Rydberg blockade on a 14-site patch of the Lieb lattice, at detuning Δ = 2

14 atoms sit on a square grid of spacing 1 (dots are empty):
  .  1  .  .
  .  2  .  .
  3  4  5  6
  .  7  .  8
  9 10 11 12
  . 13  .  .
  . 14  .  .
A radius of 1.6 blockades 24 pairs: 1–2, 2–3, 2–4, 2–5, 3–4, 3–7, 4–5, 4–7, 5–6, 5–7, 5–8, 6–8, 7–9, 7–10, 7–11, 8–11, 8–12, 9–10, 9–13, 10–11, 10–13, 11–12, 11–13, 13–14. No such pair may be doubly excited. In units of half the Rabi frequency, H = −Σ σˣᵢ − Δk on the allowed configurations, where k counts excited atoms and Δ = 2. Bound the lowest energy E₀.

Bounds, including those on Hψ/ψ, ⟨k⟩ and the cliques' levels, are rounded outwards (lower ones down, upper ones up). Widths come from the printed bounds.

Keeping the blockade only inside the cliques {1,2}, {3,4,7}, {5,6,8}, {9,10,13}, {11,12}, {14} enlarges the space, which can only lower the energy. Each clique is then a superatom whose drive grows as √size, with lowest level −(2 + √(4 + 4×3))/2 = −3, −(2 + √(4 + 4×2))/2 > −2.733 and −(2 + √(4 + 4×1))/2 > −2.415, so E₀ ≥ −3×3 − 2×2.733 − 2.415 = −16.881.

Off-diagonal elements are ≤ 0, so E₀ ≥ min Hψ/ψ for any ψ > 0 (Barta). The N(k) configurations with k excitations leave at most F(k) atoms free to be excited. Take ψ = 1.15ᵏ. Then Hψ/ψ (last column) is lowest for an excited set that leaves the most free:
k | N | such a set | its free atoms | F | −k/1.15 − 2k − 1.15F ≥
0 | 1 | {} | {1…14} | 14 | −16.1
1 | 14 | {1} | {3…14} | 12 | −16.67
2 | 67 | {1,14} | {3…12} | 10 | −17.24
3 | 139 | {1,3,14} | {5,6,8…12} | 7 | −16.66
4 | 132 | {1,3,9,14} | {5,6,8,11,12} | 5 | −17.23
5 | 56 | {1,3,5,9,14} | {11,12} | 2 | −16.65
6 | 9 | {1,3,5,9,11,14} | {} | 0 | −17.22
So this ψ gives E₀ ≥ −17.24. From above, ψ = 2.1ᵏ weights the rows by N×4.41ᵏ ≈ 1, 61.7, 1303, 11,921, 49,926, 93,407, 66,202. The unrounded weights give ⟨k⟩ ≥ 4.947, so E₀ ≤ −(2 + 2/2.1)⟨k⟩ ≤ −14.60.

Now let ψ be any function of k. Barta gives E₀ ≥ −16.94 if every ratio r(k) = ψ(k+1)/ψ(k) has F(k)r(k) ≤ 16.94 − 2k − k/r(k−1). Rounding each down:
  r(0) = 16.94/14 → 1.21
  r(1) = (16.94 − 2 − 1/1.21)/12 → 1.176
  r(2) = (16.94 − 4 − 2/1.176)/10 → 1.123
  r(3) = (16.94 − 6 − 3/1.123)/7 → 1.181
  r(4) = (16.94 − 8 − 4/1.181)/5 → 1.11
  r(5) = (16.94 − 10 − 5/1.11)/2 → 1.217
and finally 16.94 − 12 − 6/1.217 ≈ 0.0098 ≥ 0. This is a tridiagonal eigenproblem with squared off-diagonals (k+1)F(k) = 14, 24, 30, 28, 25, 12. Rayleigh's upper bound replaces F(k) by its mean (k+1)N(k+1)/N(k), giving 14, 2²×67/14 ≈ 19.1, 3²×139/67 ≈ 18.7, 4²×132/139 ≈ 15.2, 5²×56/132 ≈ 10.6, 6²×9/56 ≈ 5.79.

Or each excited atom brings its own factor:
atoms | neighbours | factor | true occupation ≈
1, 14 | 1: {2} | 1.88 | 0.85
6, 12 | 6: {5,8} | 1.34 | 0.59
3, 9 | 3: {2,4,7} | 1.28 | 0.58
2, 13 | 2: {1,3,4,5} | 0.65 | 0.003
4, 10 | 4: {2,3,5,7} | 1.22 | 0.21
8 | 8: {5,6,11,12} | 0.29 | 0.004
5, 11 | 5: {2,4,6,7,8} | 1.28 | 0.20
7 | 7: {3,4,5,9,10,11} | 0.62 | 0.003
Of the 418 configurations, none is worse than the first of these three:
  {1,14} excited, {3…12} free: −4 − 2/1.88 − 4×1.28 − 2×1.22 − 2×1.34 − 0.62 − 0.29 ≥ −16.214
  {1} excited, {3…14} free: −2 − 1/1.88 − 4×1.28 − 2×1.22 − 2×1.34 − 0.62 − 0.29 − 0.65 − 1.88 ≥ −16.212
  none excited, all free: −2×1.88 − 2×0.65 − 4×1.28 − 2×1.22 − 2×1.34 − 0.62 − 0.29 ≥ −16.210
So E₀ ≥ −16.214, against −17.24 with one factor.

Barta's and Rayleigh's bounds, each optimized separately, with parameters counted after symmetry and widths relative to the 3.4638 that driving provably gains below −12:
  ψ(k), from the two tridiagonal eigenvalues (6 parameters): [−16.9363, −14.6412], 66%
  a factor per excited atom (8 parameters): [−16.1946, −15.4222], 22%
  × a function of k (13 parameters): [−16.0002, −15.4236], 17%
  × a factor per free atom (19 parameters, 0.1 s): [−15.5733, −15.4604], 3.3%
  × pair factors at distance 2 in the blockade graph (35 parameters, 0.2 s): [−15.5440, −15.4609], 2.4%
  eigenvector (all 418 configurations): [−15.4639, −15.4638]

Eigenvectors also give E₀ ≥ −14.2714 at Δ = 1.75 and −16.6969 at 2.25. By concavity in Δ, the ground state's ⟨k⟩ lies between 4(15.4638 − 14.2714) = 4.7696 and 4(16.6969 − 15.4638) = 4.9324.